Lehmann's bounds on three ¹A′ levels of He₂H³⁺ (isosceles triangle with apex angle 90°, R = 1.25 bohr)

Two electrons move in the continuum around fixed nuclei: He(1) and H are each a distance R from He(2), at an angle of 90°, where R = 1.25. In atomic units Ĥ = h₁ + h₂ + 1/r₁₂, with h = −∇²/2 − 2/r_He(1) − 2/r_He(2) − 1/r_H. Energies omit the nuclear repulsion, 2/1.25 + 4/1.25 + 2/1.768 ≈ 5.931. The point group is Cs, with He(1) at (0.79, 0, 0), He(2) at (−0.40, −0.40, 0) and H at (−0.79, 0.79, 0). In the sector ¹A′ (totally symmetric), the levels are E₀ ≤ E₁ ≤ …, with each multiplet counted once. Enclose the lowest few together.

Energy bounds are rounded outwards (lower ones and ρ down, upper ones up), and certified gaps are rounded up. Heights above E₀ and their percentages come from the printed bounds.

The states of h below −0.57 are counted by the eigenvalues above 1 of its Birman–Schwinger kernel. Expanding that in 1950 Sturmians, with a bound on the rest, shows that eigenvalue number 31 is at most 0.968, so there are only 30: 20×a′ + 10×a″. Gaussian orbitals |i⟩ approximate those, and 5×a′ + 3×a″ more allow for correlation. Bounds on their residuals prove h ≥ Σ eᵢ|i⟩⟨i| − 0.57(1 − P), where P projects on all 38. These are the main ones used below, with their radius about the centre of charge, their mean inverse distance from each kind of centre (which shows where they sit) and their e:

orbital | √⟨r²⟩ | ⟨1/r_He(1)⟩ | ⟨1/r_He(2)⟩ | ⟨1/r_H⟩ | e
1a′ | 0.881 | 1.36 | 1.64 | 0.78 | −4.707
2a′ | 1.13 | 1.62 | 1.30 | 0.70 | −3.443
3a′ | 1.44 | 0.67 | 0.90 | 1.22 | −2.579
4a′ | 2.1 | 0.59 | 0.69 | 0.52 | −1.837
5a′ | 2.2 | 0.66 | 0.54 | 0.62 | −1.533
6a′ | 2.1 | 0.62 | 0.63 | 0.57 | −1.495

Without repulsion a configuration has its bare energy, the sum of its e. A state with an electron outside P is only known to lie above −4.707 − 0.57 = −5.277, a ceiling on every bound from these orbitals. Bazley's projection restores part of the repulsion: by Cauchy–Schwarz, 1/r₁₂ is at least the operator that is (Q r₁₂ Q)⁻¹ on a set Q of configurations and 0 elsewhere, so that replacement lowers every level.

Alone in Q, a configuration is lifted by 1/⟨r₁₂⟩, which is less than its true ⟨1/r₁₂⟩, while the others stay at their bare energies. The lowest few are:

sector | configuration | bare | ⟨r₁₂⟩ | bare + 1/⟨r₁₂⟩ | ⟨1/r₁₂⟩
¹A′ | (1a′)² | −4.707 − 4.707 = −9.414 | 1.112 | −8.51 | 1.18
¹A′ | 1a′ 2a′ | −4.707 − 3.443 = −8.150 | 1.014 | −7.16 | 1.34
¹A′ | 1a′ 3a′ | −4.707 − 2.579 = −7.286 | 1.495 | −6.62 | 0.879
¹A′ | (2a′)² | −3.443 − 3.443 = −6.886 | 1.392 | −6.17 | 1.03
¹A′ | 1a′ 4a′ | −4.707 − 1.837 = −6.544 | 2.077 | −6.06 | 0.668
¹A′ | 1a′ 5a′ | −4.707 − 1.533 = −6.240 | 2.250 | −5.80 | 0.577
¹A′ | 1a′ 6a′ | −4.707 − 1.495 = −6.202 | 2.081 | −5.72 | 0.626

That projection supplies a ρ ≤ Eₙ. Take the lowest n Ritz functions ψ of K correlated Gaussians, with upper bounds λ and residuals r = (Ĥ − λ)ψ. If their matrix of (Ĥ − x)(Ĥ − ρ) has k negative eigenvalues, then at least k levels lie between x and ρ, so Eₙ₋ₖ > x. That is Lehmann's bound. Even with half its kinetic energy, h is certified to stay above −6.8. So with T the electrons' kinetic energy and any s > 0, Ĥ + c ≥ (T + s)/2 for c = 13.6 + s/2. Dividing the product by Ĥ + c gives a weighted bound, in which (ρ + c)μ takes the place of ‖r‖² when x is near λ, for a certified μ ≥ 2⟨r|(T + s)⁻¹|r⟩. For comparison, "one by one" estimates the gap from applying that to single functions from the top down, each taking as its ρ the better of the result for the level above and Bazley's bound on it.

¹A′ has 25·26/2 (a′⊗a′) + 13·14/2 (a″⊗a″) = 416 configurations. With Q made from the lowest orbitals:

orbitals | size of Q | E₀ ≥ | E₁ ≥ | E₂ ≥ | E₃ ≥
1 | 1 | −8.516 | −8.150 | −7.286 | −6.886
2 | 3 | −8.484 | −7.286 | −7.160 | −6.544
3 | 6 | −8.474 | −7.158 | −6.599 | −6.544
4 | 7 | −8.470 | −7.158 | −6.598 | −6.544
6 | 16 | −8.448 | −7.143 | −6.593 | −6.202
9 | 31 | −8.445 | −7.119 | −6.588 | −6.086
13 | 55 | −8.441 | −7.118 | −6.567 | −6.085
30 | 265 | −8.431 | −7.106 | −6.559 | −6.074
34 | 331 | −8.423 | −7.078 | −6.548 | −6.046
38 | 416 | −8.385 | −7.031 | −6.535 | −6.017

Take n = 3, ρ = −6.017, s = 2 and c = 14.6. In brackets is each Ritz value's gap to its weighted lower bound, with both rounded outwards:

K | λ₀ | λ₁ | λ₂ | seconds
12 | −8.260 (1.815) | −6.862 (1.938) | −6.333 (1.923) | 0.5
24 | −8.311 (0.193) | −6.915 (1.006) | −6.434 (1.108) | 1
48 | −8.327 (0.050) | −6.942 (0.165) | −6.470 (0.411) | 2.2
96 | −8.3314 (0.0091) | −6.948 (0.031) | −6.479 (0.082) | 6.2
192 | −8.3322 (0.0015) | −6.9497 (0.0047) | −6.480 (0.016) | 22
384 | −8.33240 (0.00019) | −6.94992 (0.00076) | −6.4809 (0.0023) | 84

At K = 384, the certified gaps compare with the estimates from the matrix's diagonal alone:

level | ‖r‖²/(ρ − λ) | unweighted gap | μ(ρ + c)/(ρ − λ) | weighted gap | one by one
E₀ | 0.308/2.31540 ≈ 0.13 | 0.14 | 5.10×10⁻⁵·8.583/2.31540 ≈ 0.00019 | 0.00019 | 0.00028
E₁ | 0.276/0.93292 ≈ 0.30 | 0.30 | 8.15×10⁻⁵·8.583/0.93292 ≈ 0.00075 | 0.00076 | 0.0014
E₂ | 0.258/0.4639 ≈ 0.56 | 0.56 | 0.000117·8.583/0.4639 ≈ 0.0022 | 0.0023 | 0.0022

level | leading configurations (uncertified) | best enclosure | height above E₀
E₀ | (1a′)² 97% | [−8.33259, −8.33240] | —
E₁ | 1a′ 2a′ 93% | [−6.95068, −6.94992] | [1.38172, 1.38267] (±0.034%)
E₂ | 1a′ 3a′ 92% | [−6.4832, −6.4809] | [1.84920, 1.85169] (±0.067%)